Diffusion coefficient of an exclusion process whose hops depend on four neighbours

Each site of an infinite chain is empty (0) or holds a particle (1). Strings of adjacent sites change at these rates:
001000 ⇌ 000100: 1 both ways
001001 ⇌ 000101: 1 both ways
001010 ⇌ 000110: 1 both ways
001011 ⇌ 000111: 1 both ways
011000 ⇌ 010100: 1 both ways
011001 ⇌ 010101: 2 both ways
011010 ⇌ 010110: 2 both ways
011011 ⇌ 010111: 1 both ways
101000 ⇌ 100100: 1 both ways
101001 ⇌ 100101: 2 both ways
101010 ⇌ 100110: 2 both ways
101011 ⇌ 100111: 1 both ways
111000 ⇌ 110100: 1 both ways
111001 ⇌ 110101: 1 both ways
111010 ⇌ 110110: 1 both ways
111011 ⇌ 110111: 3 both ways
In equilibrium the sites are independent, and 0, 1 have probabilities 1/4, 3/4. Particles are conserved, so there is no gap: if nothing else is conserved, hydrodynamics predicts that a wave of small wave number k relaxes at the rate Dk². Bound the Green–Kubo coefficient D.

Bounds are rounded outwards (lower ones down, upper ones up). Percentages come from the printed bounds, and the one after “at least” is rounded down.

The density is 3/4, and the particle number's variance per site is χ = 3/16. By the Varadhan–Spohn formula, Dχ is the infimum of ΣPc(d + δG)². The sum is over the forward moves, of probability P, rate c and particle displacement d, and δG is the change in any weighted count G of local patterns. G = 0 gives Dχ ≤ (3/4096) + (9/4096) + (9/4096) + (27/4096) + (9/4096) + (27/4096)(2) + (27/4096)(2) + (81/4096) + (9/4096) + (27/4096)(2) + (27/4096)(2) + (81/4096) + (27/4096) + (81/4096) + (81/4096) + (243/4096)(3) = 681/2048, so D ≤ 227/128.

Upper bounds. Let N count a pattern, with * for any site. Scaling one count optimally removes b²/A, where b = ΣPc·d·δG and A = ΣPc·δG². For G = N(1*111) − N(111*1), the flux Pc, in units of 1/1048576, splits by (d, δG) as (1, −1): 29970, (1, 0): 262731, (1, 1): 50868, (1, 2): 5103. The distinct gains from a pattern of up to 5 sites that contains no 0, alone or less its mirror image:
G | b | A | D ≤
N(1*11) | 27/4096 | 0.1195 | 1.772
N(1**11) | 297/32768 | 0.2159 | 1.772
N(1*111) | 243/16384 | 0.1273 | 1.765
N(1*11) − N(11*1) | 27/2048 | 189/2048 | 1.764
N(1**11) − N(11**1) | 297/16384 | 0.08353 | 1.753
N(1*111) − N(111*1) | 243/8192 | 0.09656 | 1.725
Together, N(1*111) − N(111*1) and N(1*11) − N(11*1) have A = [[50625/524288,891/16384], [891/16384,189/2048]] and b = (243/8192, 27/2048). The weights −A⁻¹b = (−0.339, 0.0571) remove b·A⁻¹b, and give D ≤ 1.724.

Lower bounds. Take other reversible rates a, of either sign, on the same moves, such that forward minus backward rates in a window equal h(window less its last site) − h(window less its first). Then ΣPa·δG = 0 for every G, and Cauchy–Schwarz gives Dχ ≥ (ΣPad)²/Σ(Pa²/c).
With each rule padded to 6 sites, take a = 6 for 001000→000100, 6 for 001001→000101, 3 for 001010→000110, 7 for 001011→000111, 3 for 011000→010100, 3 for 011001→010101, 4 for 011010→010110, 8 for 011011→010111, 6 for 101000→100100, 6 for 101001→100101, 3 for 101010→100110, 7 for 101011→100111, 7 for 111000→110100, 7 for 111001→110101, 8 for 111010→110110, 12 for 111011→110111. Then h = 6[**1**] − 3[**11*] + 4[**111] + 3[*1*1*] − 4[*1*11] − 3[*11**] + 4[*111*] − 4[11*1*] + 4[111**], where brackets test a pattern. So Dχ ≥ (99/64)²/(8.418), and D ≥ 1.516.

Optimizing over all patterns, or all such rates, within a window:
sites | independent choices of a | D ≥ | D ≤ | seconds
2 | – | – | 1.774 | <0.01
3 | – | – | 1.774 | <0.01
4 | – | – | 1.764 | <0.01
5 | – | – | 1.724 | 0.01
6 | 4 | 1.516 | 1.666 | 0.04
7 | – | – | 1.655 | 0.2
8 | 10 | 1.564 | 1.651 | 0.9
10 | 32 | 1.598 | – | 2

So 1.598 ≤ D ≤ 1.651, a width of 3.2% of the upper bound. The uncorrelated estimate G = 0 is too high by at least 7.4%. With the same rates at other densities (a on 8 sites, G on 7):
density | bound from G = 0 | D ≥ | D ≤
1/4 | 1.149 | 1.099 | 1.117
1/2 | 1.375 | 1.229 | 1.288
9/10 | 2.345 | 2.268 | 2.301
27/28 | 2.734 | 2.721 | 2.727